Low levels of a sum of two powers, bounded by tangent power laws

In the continuum in three dimensions, H = −∇² + V(r) (ħ = 1, mass ½), with V(r) = r³ + 4√r. A level (n,ℓ) has n radial nodes and angular momentum ℓ. Bound (0,0), (0,1), (0,2), (1,1), (0,3), (2,0), (1,2), (0,4) and (3,0), with errors relative to each level's kinetic energy.

Bounds are rounded outwards (lower ones down, upper ones up). Errors and gaps come from the printed numbers.

Here V′ = 2/√r + 3r² is positive, and V″ = 6r − 1/r^(3/2). If V is a convex function of h(r), each tangent c + a h lies below V and bounds every level from below, by min–max. Concavity gives upper bounds. Any contact radius t is valid. The tables round the best t, and give the tangent's a and c, the level in the potential a h, and the bound that results. Errors are measured from the middle of the node count's intervals, in the last table.

For h = −1/r, rV″ + 2V′ = 3/√r + 12r² is positive, so V is convex in h. Then a = 2t^(3/2) + 3t⁴ and c = 6√t + 4t³. The Coulomb levels give E ≥ c − 0.25a²/N², with N = n + ℓ + 1. This is best where t³V′ = 2t^(5/2) + 3t⁵ equals 2N².
level | N | t | a | c | level of a h | lower | error
(0,0) | 1 | 0.79 | 2.573 | 7.305 | −1.655 | 5.65 | 62%
(0,1) | 2 | 1.12 | 7.091 | 11.970 | −3.143 | 8.82 | 41%
(0,2) | 3 | 1.36 | 13.435 | 17.059 | −5.014 | 12.04 | 30%
(1,1) | 3 | 1.36 | 13.435 | 17.059 | −5.014 | 12.04 | 67%
(0,3) | 4 | 1.54 | 20.6956 | 22.055 | −6.692 | 15.36 | 24%
(2,0) | 3 | 1.36 | 13.435 | 17.06 | −5.01 | 12.0 | 89%
(1,2) | 4 | 1.54 | 20.696 | 22.05 | −6.69 | 15.3 | 57%
(0,4) | 5 | 1.7 | 29.489 | 27.475 | −8.696 | 18.77 | 20%
(3,0) | 4 | 1.54 | 20.696 | 22.05 | −6.69 | 15.3 | 91%

For h = √r, rV″ + V′/2 = 7.5r² is positive, so V is convex in h. Then a = 4 + 6t^(5/2) and c = −5t³. By scaling, E ≥ c + ε a^(4/5), where ε is a node-count bound for −∇² + √r.
level | ε | t | a | c | level of a h | lower | error
(0,0) | 1.8333 | 0.91 | 8.7397 | −3.768 | 10.386 | 6.61 | 24%
(0,1) | 2.3004 | 1.2 | 13.4646 | −8.640 | 18.414 | 9.77 | 18%
(0,2) | 2.6575 | 1.41 | 18.164 | −14.016 | 27.030 | 13.01 | 14%
(1,1) | 2.8543 | 1.53 | 21.373 | −17.908 | 33.067 | 15.15 | 29%
(0,3) | 2.9544 | 1.59 | 23.12688 | −20.098 | 36.455 | 16.35 | 12%
(2,0) | 3.0511 | 1.65 | 24.983 | −22.46 | 40.05 | 17.5 | 35%
(1,2) | 3.1203 | 1.69 | 26.2776 | −24.13 | 42.64 | 18.5 | 25%
(0,4) | 3.2123 | 1.74 | 27.962 | −26.340 | 46.139 | 19.79 | 10%
(3,0) | 3.4521 | 1.88 | 33.07675 | −33.223 | 56.715 | 23.4 | 37%

For h = r³, rV″ − 2V′ = −5/√r is negative, so V is concave in h. Then a = 2/(3t^(5/2)) + 1 and c = 10√t/3. By scaling, E ≤ c + ε a^(2/5), where ε is a node-count bound for −∇² + r³.
level | ε | t | a | c | level of a h | upper | error
(0,0) | 3.4506 | 1.01 | 1.650 | 3.350 | 4.216 | 7.57 | 15%
(0,1) | 6.1919 | 1.27 | 1.3668 | 3.756 | 7.016 | 10.78 | 6.2%
(0,2) | 9.1491 | 1.47 | 1.2545 | 4.041 | 10.018 | 14.06 | 3.3%
(1,1) | 12.759 | 1.66 | 1.1878 | 4.295 | 13.668 | 17.97 | 6.0%
(0,3) | 12.274 | 1.64 | 1.1936 | 4.269 | 13.174 | 17.45 | 2.1%
(2,0) | 16.37 | 1.82 | 1.1492 | 4.497 | 17.306 | 21.81 | 6.5%
(1,2) | 16.098 | 1.81 | 1.1513 | 4.485 | 17.031 | 21.52 | 4.1%
(0,4) | 15.536 | 1.79 | 1.1555 | 4.460 | 16.461 | 20.93 | 1.5%
(3,0) | 23.746 | 2.1 | 1.1043 | 4.830 | 24.707 | 29.54 | 4.9%

A validated node count gives the true levels. They are shown with the gap between the best bounds above, the uncertified kinetic energy and mean radius, and the local power 1 + rV″/V′ there:
level | E between | envelope gap | ⟨T⟩ | ⟨r⟩ | power
(0,0) | 7.198 and 7.199 | 39% | 2.49 | 0.875 | 1.79
(0,1) | 10.521 and 10.522 | 24% | 4.18 | 1.17 | 2.22
(0,2) | 13.864 and 13.865 | 18% | 5.99 | 1.38 | 2.43
(1,1) | 17.479 and 17.480 | 35% | 8.15 | 1.45 | 2.48
(0,3) | 17.282 and 17.283 | 14% | 7.89 | 1.56 | 2.55
(2,0) | 21.142 and 21.143 | 42% | 10.3 | 1.54 | 2.54
(1,2) | 21.100 and 21.101 | 30% | 10.2 | 1.61 | 2.58
(0,4) | 20.784 and 20.785 | 12% | 9.87 | 1.71 | 2.63
(3,0) | 28.817 and 28.818 | 41% | 14.8 | 1.75 | 2.65

Of the eight steps between these levels in order of energy, the envelopes prove (0,0) < (0,1), (0,1) < (0,2), (0,2) < (0,3), (1,1) < (0,4) and (2,0) < (3,0). Convexity in −1/r itself (Baumgartner–Grosse–Martin) puts (1,1) above (0,2), (2,0) above (1,1) and (1,2) above (0,3), in fact by 3.6, 3.7 and 3.8.